Ground-state bootstrap of a tetrahedron of quartic oscillators

On the whole of ℝ⁴, with ħ = 1, H = ½(p_x² + p_y² + p_z² + p_w²) + V and
  V = 0.5(x⁴ + y⁴ + z⁴ + w⁴) + 3[(x − w)² + (x − y)² + (y − z)² + (z − w)²] + 0.25[(x − z)⁴ + (y − w)⁴] + 0.1(x + y + z + w).
Bound the ground energy E₀ on both sides.

Bounds, including derived ones, are rounded outwards (lower ones down, upper ones up). Widths, growth factors and percentages come from the printed numbers, and keep two significant digits.

Expanded, V = 0.75x⁴ − x³z + 1.5x²z² − xz³ + 0.75y⁴ − y³w + 1.5y²w² − yw³ + 0.75z⁴ + 0.75w⁴ + 6x² − 6xy − 6xw + 6y² − 6yz + 6z² − 6zw + 6w² + 0.1x + 0.1y + 0.1z + 0.1w. The ground state is invariant under (y, w) → (w, y), (x, z) → (z, x) and (x, y, z, w) → (y, x, w, z). The partial derivatives of V are
  V_x = 3x³ − 3x²z + 3xz² − z³ + 12x − 6y − 6w + 0.1
  V_y = 3y³ − 3y²w + 3yw² − w³ − 6x + 12y − 6z + 0.1
  V_z = −x³ + 3x²z − 3xz² + 3z³ − 6y + 12z − 6w + 0.1
  V_w = −y³ + 3y²w − 3yw² + 3w³ − 6x − 6z + 12w + 0.1
Stationarity, ⟨[H, O]⟩ = 0, gives
  O = xp_x: ⟨p_x²⟩ = 3⟨x⁴⟩ − 3⟨x³z⟩ + 3⟨x²z²⟩ − ⟨xz³⟩ + 12⟨x²⟩ − 6⟨xy⟩ − 6⟨xw⟩ + 0.1⟨x⟩
  O = p_x: 3⟨x³⟩ − 3⟨x²z⟩ + 3⟨xz²⟩ − ⟨z³⟩ + 12⟨x⟩ − 6⟨y⟩ − 6⟨w⟩ + 0.1 = 0
So E₀ = ⟨ε⟩, with ε = 2.25x⁴ − 3x³z + 4.5x²z² − 3xz³ + 2.25y⁴ − 3y³w + 4.5y²w² − 3yw³ + 2.25z⁴ + 2.25w⁴ + 12x² − 12xy − 12xw + 12y² − 12yz + 12z² − 12zw + 12w² + 0.15x + 0.15y + 0.15z + 0.15w.

Every state has ⟨O†O⟩ ≥ 0, and the ground state also has ⟨O†[H, O]⟩ ≥ 0, as O cannot lower its energy. For O = ∂_x + W, with a polynomial W, these are ⟨P⟩ ≥ 0 and ⟨N⟩ ≥ 0, where
  P = xV_x + W² − W_x, N = ½V_xx − 2WV_x + 0.5|∇W|², and likewise in the other variables.

From above:
  O = ∂_x + 3.9x − 0.1y − 0.1z − 0.1w: N₁ = −23.4x⁴ + 0.6x³y + 24x³z + 0.6x³w − 0.6x²yz − 24x²z² − 0.6x²zw + 0.6xyz² + 8.4xz³ + 0.6xz²w − 0.2yz³ − 0.2z⁴ − 0.2z³w − 89.1x² + 49.2xy − 0.6xz + 49.2xw − 1.2y² − 1.2yz − 2.4yw + 1.5z² − 1.2zw − 1.2w² − 0.78x + 0.02y + 0.02z + 0.02w + 13.62
  O = ∂_y − 0.1x + 3.9y − 0.1z − 0.1w: N₂ = 0.6xy³ − 0.6xy²w + 0.6xyw² − 0.2xw³ − 23.4y⁴ + 0.6y³z + 24y³w − 0.6y²zw − 24y²w² + 0.6yzw² + 8.4yw³ − 0.2zw³ − 0.2w⁴ − 1.2x² + 49.2xy − 2.4xz − 1.2xw − 89.1y² + 49.2yz − 0.6yw − 1.2z² − 1.2zw + 1.5w² + 0.02x − 0.78y + 0.02z + 0.02w + 13.62
  O = ∂_z − 0.1x − 0.1y + 3.9z − 0.1w: N₃ = −0.2x⁴ − 0.2x³y + 8.4x³z − 0.2x³w + 0.6x²yz − 24x²z² + 0.6x²zw − 0.6xyz² + 24xz³ − 0.6xz²w + 0.6yz³ − 23.4z⁴ + 0.6z³w + 1.5x² − 1.2xy − 0.6xz − 1.2xw − 1.2y² + 49.2yz − 2.4yw − 89.1z² + 49.2zw − 1.2w² + 0.02x + 0.02y − 0.78z + 0.02w + 13.62
  O = ∂_w − 0.1x − 0.1y − 0.1z + 3.9w: N₄ = −0.2xy³ + 0.6xy²w − 0.6xyw² + 0.6xw³ − 0.2y⁴ − 0.2y³z + 8.4y³w + 0.6y²zw − 24y²w² − 0.6yzw² + 24yw³ + 0.6zw³ − 23.4w⁴ − 1.2x² − 1.2xy − 2.4xz + 49.2xw + 1.5y² − 1.2yz − 0.6yw − 1.2z² + 49.2zw − 89.1w² + 0.02x + 0.02y + 0.02z − 0.78w + 13.62
  −ε − 0.126N₁ − 0.126N₂ − 0.126N₃ − 0.126N₄ + 0.047V_x + 0.047V_y + 0.047V_z + 0.047V_w = 0.7236x⁴ − 0.0504x³y − 1.0824x³z − 0.0504x³w + 1.548x²z² − 0.0504xy³ − 1.0824xz³ − 0.0504xw³ + 0.7236y⁴ − 0.0504y³z − 1.0824y³w + 1.548y²w² − 0.0504yz³ − 1.0824yw³ + 0.7236z⁴ − 0.0504z³w − 0.0504zw³ + 0.7236w⁴ + 0.094x³ + 0.094y³ + 0.094z³ + 0.094w³ − 0.66x² − 0.096xy + 0.756xz − 0.096xw − 0.66y² − 0.096yz + 0.756yw − 0.66z² − 0.096zw − 0.66w² − 0.05928x − 0.05928y − 0.05928z − 0.05928w − 6.84568
This is −7.35 plus a sum of squares, whose exact Gram matrix has size 15.
Hence E₀ ≤ 7.35.

Give weight 1 to x, y, z and w and weight 2 to each momentum. Both conditions, for all O up to a total weight, and stationarity, for products of two such O, form a semidefinite program in the moments. Its least and greatest ⟨H⟩ bound E₀, and its duals are checked exactly. The width between the bounds is relative to the zero-point energy, E₀ − min V ≈ 6.65.

constraints | free moments | lower | upper | width | seconds
⟨V⟩ with position moments only | 16 | −0.1106 | none | — | 0.04
weight 2, without ⟨O†[H, O]⟩ ≥ 0 | 15 | 6.32 | none | — | 0.06
weight 2 (19 operators) | 22 | 6.32 | 6.85 | 0.080 | 0.1
weight 3 (55 operators) | 74 | 6.53427 | 6.5439 | 0.0014 | 0.7
weight 4 (140 operators) | 174 | 6.5348920 | 6.534937 | 6.8×10⁻⁶ | 8

Trial states give E₀ ≤ 7.14 (Hartree product) and E₀ ≤ 6.5348947 (15 oscillator states a variable). The bootstrap's upper bound passes the first at weight 2.

With constraints left out at weight 3, each bound's distance from the opposite end of the best interval, [6.5348920, 6.5348947], grows by the factor in brackets:

restriction | lower | upper
momenta appear in no product | 6.5317 (×5.1) | 6.74 (×23)
no O above weight 2 mixes three variables | 6.53424 (×1.0) | 6.5440 (×1.0)
⟨O†O⟩ only without momenta | 4.38 (×3400) | 6.74 (×23)
⟨O†[H, O]⟩ ≥ 0 only to weight 2, stationarity kept | 6.32 (×340) | 6.85 (×35)
⟨O†O⟩ only to weight 2 | 6.32 (×340) | 6.84 (×34)

The same constraints bound other means. The further columns are uncertified.

mean of | certified at weight 3 | a loose optimum at weight 2, without ⟨O†[H, O]⟩ ≥ 0 | Hartree product state
x | [−0.0893, −0.0835] | −0.068 | −0.12
x² | [0.2094, 0.2129] | 0.25 | 0.15
xy | [0.0946, 0.0981] | 0.13 | 0.015
yw | [0.0793, 0.0828] | 0.11 | 0.015
x⁴ | [0.1286, 0.1311] | 0.075 | 0.066
p_x² | [1.7271, 1.7310] | 1.64 | 1.85

The covariance of x and y is in [0.0866, 0.0912], so they are correlated. A Gaussian with variances 0.14, 0.14, 0.14 and 0.14, centred at (−0.12, −0.12, −0.12, −0.12), gives E₀ ≤ 7.144, above the best upper bound by 9.2% of the zero-point energy. The harmonic approximation min V + ½Σω, with min V ≈ −0.111 and ω ≈ 0.90, 3.58, 3.58, 4.98, gives 6.409, which is provably too low.